A donor in a parabolic well and a parallel magnetic field

The confinement has ω_x = 2, and B = 0.2 lies along z. In effective atomic units and without spin, H = ½(p + A)² + 2x² − 1/r, with A = (0, 0.2x, 0). Enclose E, the lowest level with even parity under (x, y) → (−x, −y) and even parity under z → −z, in the 3D continuum.

Bounds, including intermediate ones, are rounded outwards (lower ones down, upper ones up), and each ε up to which W ≥ 0 is proved is rounded down. Gaps and percentages come from the printed numbers.

Expanded, H = H₀ − 1/r with H₀ = ½p² + 2.02x² + 0.2x p_y. Its normal modes have Ω⁴ − 4.04Ω² = 0, or Ω = 0 and 2.010, and motion along z is free. So its spectrum in the sector starts at E₀ ≈ 1.005.

By the diamagnetic inequality, 0.36(p + A)² − 1/r ≥ −0.5/0.72. The rest of H is at least 0.5298, so E ≥ −0.1647. Giving 0.36p² to the attraction puts its level n = 1 at −0.5/0.72. Then H₀ − 0.36p² has Ω⁴ − 1.1312Ω² = 0, or Ω = 0 and 1.06358, so it's at least 0.5317. Together, E ≥ −0.1628. From above, the trial function e^(−λr) with nℓ, m = 1s, 0 has ⟨H⟩ = 0.5λ² − λ + 2.02/λ², and λ = 1.8 gives E ≤ 0.4435.

To prove E ≥ ε, show that H − ε has no negative eigenvalue. For a share t of the kinetic energy, write H − ε = [t(p² + λ²)/2 − 1/r] + W. The bracket is diagonal in the Sturmians, which are Coulomb functions with the common exponent λ and ⟨1/r⟩ = 1. Its entries are tλn − 1, with n = radial nodes + ℓ + 1, so only the first few are negative. If W ≥ 0, then W ≥ WP(PWP)⁻¹PW for any projector P (Aronszajn), and with P on a few Sturmians that leaves a finite matrix. For one function φ, with w = ⟨s, Wφ⟩ on each Sturmian s, the determinant changes sign, so that one negative eigenvalue is lifted, if ⟨φ, Wφ⟩ + Σw²/(tλn − 1) < 0. Sturmians left out of a table have w = 0.

Take t = 0.34, λ = 2.2 and ε = −0.01. Then H₀ − 0.17p² has Ω⁴ − 2.6664Ω² = 0, or Ω = 0 and 1.6329, so it's at least 0.81645. That is at least ε + tλ²/2 = 0.8128, so W ≥ 0. For the single Sturmian φ with nℓ, m = 1s, 0,
  Wφ = [1.452/r − 2.41 + 2.02x² + 0.2x p_y]φ.
The table has each operator's element between s and φ at λ = 1. By scaling, w is their sum with the weights −2.41/2.2 ≈ −1.0955, 2.02/2.2³ ≈ 0.18971 and 0.2/2.2 ≈ 0.090909, plus 1.452 for s = φ.
s (nℓ, m) | overlap | x² | x p_y | w | tλn − 1 | w²/(tλn − 1)
1s, 0 | 1 | 1 | 0 | 0.5462 | −0.252 | −1.184
2s, 0 | −√2/2 | −3√2/2 | 0 | 0.3722 | 0.496 | 0.2793
3s, 0 | 0 | √3 | 0 | 0.3286 | 1.244 | 0.08680
3d, 2 | 0 | 3/2 | 1/2 | 0.3300 | 1.244 | 0.08754
3d, 0 | 0 | −√6/2 | 0 | −0.2323 | 1.244 | 0.04338
3d, −2 | 0 | 3/2 | −1/2 | 0.2391 | 1.244 | 0.04596
4s, 0 | 0 | −1/2 | 0 | −0.09486 | 1.992 | 0.0045
4d, 2 | 0 | −√6/4 | 0 | −0.1162 | 1.992 | 0.006778
4d, 0 | 0 | 1/2 | 0 | 0.09486 | 1.992 | 0.0045
4d, −2 | 0 | −√6/4 | 0 | −0.1162 | 1.992 | 0.006778
The last column and ⟨φ, Wφ⟩ = 0.5462 add up to −0.072 < 0. That lifts the bracket's only negative entry, so E ≥ −0.01.

A mixture φ = Σ c·s does better, at t = 0.54, λ = 1.5 and ε = 0.05. Then H₀ − 0.27p² has Ω⁴ − 1.8584Ω² = 0, or Ω = 0 and 1.36323, so it's at least 0.68161. That covers ε + tλ²/2 = 0.6575. With ⟨X⟩ for ⟨s, Xφ⟩ at λ = 1.5,
  w = ⟨s, Wφ⟩ = 0.69·n·c − 1.175⟨1⟩ + 2.02⟨x²⟩ + 0.2⟨x p_y⟩.
s (nℓ, m) | c | ⟨1⟩ | ⟨x²⟩ | ⟨x p_y⟩ | w | tλn − 1 | w²/(tλn − 1)
1s, 0 | 6 | 3.5286 | 1.1492 | 0 | 2.315 | −0.19 | −28.21
2s, 0 | 1 | −1.4951 | −1.6972 | 0 | −0.2916 | 0.62 | 0.1371
3s, 0 | 0 | −0.8165 | 0.1761 | 0 | 1.315 | 1.43 | 1.209
3d, 2 | 0 | 0 | 1.095 | 1.529 | 2.518 | 1.43 | 4.434
3d, 0 | 0 | 0 | −0.8943 | 0 | −1.806 | 1.43 | 2.281
3d, −2 | 0 | 0 | 1.095 | −1.529 | 1.906 | 1.43 | 2.540
4s, 0 | 0 | 0 | 0.9967 | 0 | 2.013 | 2.24 | 1.809
4d, 2 | 0 | 0 | 0.4509 | 0.5774 | 1.026 | 2.24 | 0.4699
4d, 0 | 0 | 0 | −0.3682 | 0 | −0.7438 | 2.24 | 0.2470
4d, −2 | 0 | 0 | 0.45094 | −0.57735 | 0.7954 | 2.24 | 0.2824
5s, 0 | 0 | 0 | −0.4685 | 0 | −0.9464 | 3.05 | 0.2937
5d, 2 | 0 | 0 | −0.4801 | 0 | −0.9698 | 3.05 | 0.3084
5d, 0 | 0 | 0 | 0.3920 | 0 | 0.7918 | 3.05 | 0.2056
5d, −2 | 0 | 0 | −0.4801 | 0 | −0.9698 | 3.05 | 0.3084
Here Σ cw = 13.60 and the last column sums to −13.68. Their total is negative, so E ≥ 0.05.

Now P takes all Sturmians with n ≤ N. The upper bound is Rayleigh–Ritz's in the same shells, with its own λ, and both are checked in interval arithmetic.
N | functions | λ | t | lower | upper | gap/binding | seconds, given λ
1 | 1 | 2.1 | 0.36 | 0.01 | 0.45 | 0.52 | 0.03
2 | 2 | 2.9 | 0.21 | 0.01 | 0.36 | 0.41 | 0.03
3 | 6 | 2.4 | 0.26 | 0.107 | 0.197 | 0.11 | 0.03
5 | 19 | 3 | 0.17 | 0.137 | 0.1628 | 0.030 | 0.04
7 | 44 | 3 | 0.169 | 0.1519 | 0.1571 | 0.0061 | 0.05
10 | 110 | 3 | 0.169 | 0.15457 | 0.15560 | 0.0012 | 0.2
14 | 280 | 3 | 0.169 | 0.155178 | 0.155266 | 1.0e-4 | 0.9
17 | 489 | 4 | 0.099 | 0.155233 | 0.155245 | 1.4e-5 | 1
λ and t are only roughly tuned in each row, so a row can do worse than an earlier bound. With E₀ ≈ 1.0049876, the binding energy obeys 0.849742 ≤ E₀ − E ≤ 0.849755, and relative gaps use its lower end. The earlier lower bounds fall short of the best upper one by 38% (diamagnetic inequality), 37% (shared kinetic energy), 19% (one-function projection) and 12% (mixture). For a host like GaAs (mass 0.067, permittivity 12.5) the energy unit is 11.7 meV, so this level lies about 9.94 meV below E₀ at 1.35 T.

Keeping only the lowest angular momenta, at N = 14 and the same λ, with t searched afresh:
max ℓ | its weight in ψ at N = 17 (uncertified) | lower | upper
0 | 0.9263 | 0.04 | 0.34
2 | 0.0654 | 0.129 | 0.185
4 | 0.0071 | 0.1484 | 0.1614
6 | 0.0010 | 0.1533 | 0.1567
8 | 1.7e-4 | 0.15469 | 0.15558

At N = 14 and λ = 3, a small t leaves more Sturmians with tλn < 1, and a large t makes W ≥ 0 fail sooner:
t | 1/(tλ) | W ≥ 0 is proved up to ε = | lower
0.02 | 16.7 | 0.9048 | none found
0.04 | 8.33 | 0.8046 | 0.1538
0.09 | 3.70 | 0.5536 | 0.15497
0.169 | 1.97 | 0.1556 | 0.155178
0.33 | 1.01 | −0.6624 | −0.663

The best Ritz function's moments (uncertified), with the first trial's in brackets, are ⟨1/r⟩ ≈ 1.38 (1.80), ⟨x²⟩ ≈ 0.210 (0.309), ⟨y²⟩ ≈ 0.620 (0.309), ⟨z²⟩ ≈ 0.623 (0.309) and ⟨L_z⟩ ≈ 0.0199 (0).

The sector's lowest level of H + gx² is concave in g, and its slope is the mean ⟨x²⟩. So the chords between lower bounds at ±g and E ≤ 0.155245 enclose that mean.
g | lower at g | lower at −g | mean ≥ | ≤
0.6 | 0.274209 | 0.019973 | 0.198 | 0.226
0.06 | 0.167756 | 0.142551 | 0.2085 | 0.2116
0.006 | 0.156493 | 0.153972 | 0.2080 | 0.2122